Josephson-coupled rotors on a bow tie

Each site has an angle θᵢ of period 2π, with Lᵢ = −i∂/∂θᵢ and θᵢⱼ = θᵢ − θⱼ. Enclose the lowest eigenvalue E₀ of
  (a) H = L₁² + L₂² + L₃² + L₄² + L₅² − 20 cos θ₁₂ − 12 cos θ₁₃ − 12 cos θ₂₃ − 12 cos θ₃₄ − 12 cos θ₃₅ − 20 cos θ₄₅
  (b) H = 3L₁² + 3L₂² + L₃² + 3L₄² + 3L₅² − 60 cos θ₁₂ − 12 cos θ₁₃ − 12 cos θ₂₃ − 12 cos θ₃₄ − 12 cos θ₃₅ − 60 cos θ₄₅
  (c) H = 2L₁² + 2L₂² + 3L₃² + 2L₄² + 2L₅² − 30 cos θ₁₂ − 16 cos θ₁₃ − 16 cos θ₂₃ − 16 cos θ₃₄ − 16 cos θ₃₅ − 30 cos θ₄₅
  (d) H = 3L₁² + 3L₂² + 3L₃² + 3L₄² + 3L₅² − 60 cos θ₁₂ − 16 cos θ₁₃ − 16 cos θ₂₃ − 60 cos θ₃₄ − 60 cos θ₃₅ − 60 cos θ₄₅

Bounds are rounded outwards (lower ones down, upper ones up). Percentages come from the rounded numbers as printed.

(a) For positive ψ, the least value of Hψ/ψ is a lower bound (Barta). Take ln ψ = (3/2) cos θ₁₂ + cos θ₁₃ + cos θ₂₃ + cos θ₃₄ + cos θ₃₅ + (3/2) cos θ₄₅. With aᵢⱼ for its coefficients and sᵢ = Σⱼ aᵢⱼ, Lᵢ²ψ/ψ = Σⱼ aᵢⱼ cos θᵢⱼ − (Σⱼ aᵢⱼ sin θᵢⱼ)², and by Cauchy–Schwarz the square is at most sᵢΣⱼ aᵢⱼ sin²θᵢⱼ. The sites have s = 5/2, 5/2, 4, 5/2, 5/2. For H = Σ CᵢLᵢ² − Σ Jᵢⱼ cos θᵢⱼ, a bond with cosine c then contributes at least −aᵢⱼ(Cᵢsᵢ + Cⱼsⱼ)(1 − c²) − [Jᵢⱼ − aᵢⱼ(Cᵢ + Cⱼ)]c:
  1–2, 4–5: −(15/2)(1 − c²) − 17c ≥ −17, at c = 1
  1–3, 2–3, 3–4, 3–5: −(13/2)(1 − c²) − 10c ≥ −269/26, at c = 10/13
Adding the minima, E₀ ≥ −980/13 ≥ −75.3847.

For an upper bound, take cos¹⁰(θ₁₂/2) cos⁸(θ₁₃/2) cos⁸(θ₃₄/2) cos¹⁰(θ₄₅/2). These bonds form a tree, so their angles are independent. A power n has ⟨cos θ⟩ = n/(n + 1), and adds n²/(8n − 4) to ⟨L²⟩ at each end. A bond outside the tree has the product of these means along its path, as the sines average to 0. So ⟨H⟩ = 2·(25/19) + 2·(16/15) + 2·(16/15) + 2·(25/19) − 20·(10/11) − 12·(8/9) − 12·(10/11)·(8/9) − 12·(8/9) − 12·(8/9)·(10/11) − 20·(10/11) ≤ −67.5610.

Hence −75.3847 ≤ E₀ ≤ −67.5610, a gap of 38% of the trial energy's height above the classical minimum (88 − 67.561 = 20.439).

(b) Take ln ψ = 2 cos θ₁₂ + (1/2) cos θ₁₃ + (1/2) cos θ₂₃ + (1/2) cos θ₃₄ + (1/2) cos θ₃₅ + 2 cos θ₄₅. The sites have s = 5/2, 5/2, 2, 5/2, 5/2. The bonds give
  1–2, 4–5: −30(1 − c²) − 48c ≥ −246/5, at c = 4/5
  1–3, 2–3, 3–4, 3–5: −(19/4)(1 − c²) − 10c ≥ −10, at c = 1
Adding the minima, E₀ ≥ −692/5 = −138.4.

For an upper bound, take cos⁸(θ₁₂/2) cos⁶(θ₁₃/2) cos⁶(θ₃₄/2) cos⁸(θ₄₅/2). So ⟨H⟩ = 6·(16/15) + 4·(9/11) + 4·(9/11) + 6·(16/15) − 60·(8/9) − 12·(6/7) − 12·(8/9)·(6/7) − 12·(6/7) − 12·(6/7)·(8/9) − 60·(8/9) ≤ −126.1783.

Hence −138.4 ≤ E₀ ≤ −126.1783, a gap of 29% of the trial energy's height above the classical minimum (168 − 126.1783 = 41.8217).

(c) Take ln ψ = (3/2) cos θ₁₂ + (1/2) cos θ₁₃ + (1/2) cos θ₂₃ + (1/2) cos θ₃₄ + (1/2) cos θ₃₅ + (3/2) cos θ₄₅. The sites have s = 2, 2, 2, 2, 2. The bonds give
  1–2, 4–5: −12(1 − c²) − 24c ≥ −24, at c = 1
  1–3, 2–3, 3–4, 3–5: −5(1 − c²) − (27/2)c ≥ −27/2, at c = 1
Adding the minima, E₀ ≥ −102.

For an upper bound, take cos⁸(θ₁₂/2) cos⁶(θ₁₃/2) cos⁶(θ₃₄/2) cos⁸(θ₄₅/2). So ⟨H⟩ = 4·(16/15) + 5·(9/11) + 5·(9/11) + 4·(16/15) − 30·(8/9) − 16·(6/7) − 16·(8/9)·(6/7) − 16·(6/7) − 16·(6/7)·(8/9) − 30·(8/9) ≤ −88.4277.

Hence −102 ≤ E₀ ≤ −88.4277, a gap of 38% of the trial energy's height above the classical minimum (124 − 88.4277 = 35.5723).

(d) Take ln ψ = 2 cos θ₁₂ + (1/2) cos θ₁₃ + (1/2) cos θ₂₃ + (3/2) cos θ₃₄ + (3/2) cos θ₃₅ + (3/2) cos θ₄₅. The sites have s = 5/2, 5/2, 4, 3, 3. The bonds give
  1–2: −30(1 − c²) − 48c ≥ −246/5, at c = 4/5
  1–3, 2–3: −(39/4)(1 − c²) − 13c ≥ −169/12, at c = 2/3
  3–4, 3–5: −(63/2)(1 − c²) − 51c ≥ −365/7, at c = 17/21
  4–5: −27(1 − c²) − 51c ≥ −613/12, at c = 17/18
Adding the minima, E₀ ≥ −232.7358.

For an upper bound, take cos⁸(θ₁₂/2) cos⁶(θ₁₃/2) cos¹²(θ₃₄/2) cos¹²(θ₃₅/2). So ⟨H⟩ = 6·(16/15) + 6·(9/11) + 6·(36/23) + 6·(36/23) − 60·(8/9) − 16·(6/7) − 16·(8/9)·(6/7) − 60·(12/13) − 60·(12/13) − 60·(12/13)·(12/13) ≤ −211.0398.

Hence −232.7358 ≤ E₀ ≤ −211.0398, a gap of 36% of the trial energy's height above the classical minimum (272 − 211.0398 = 60.9602).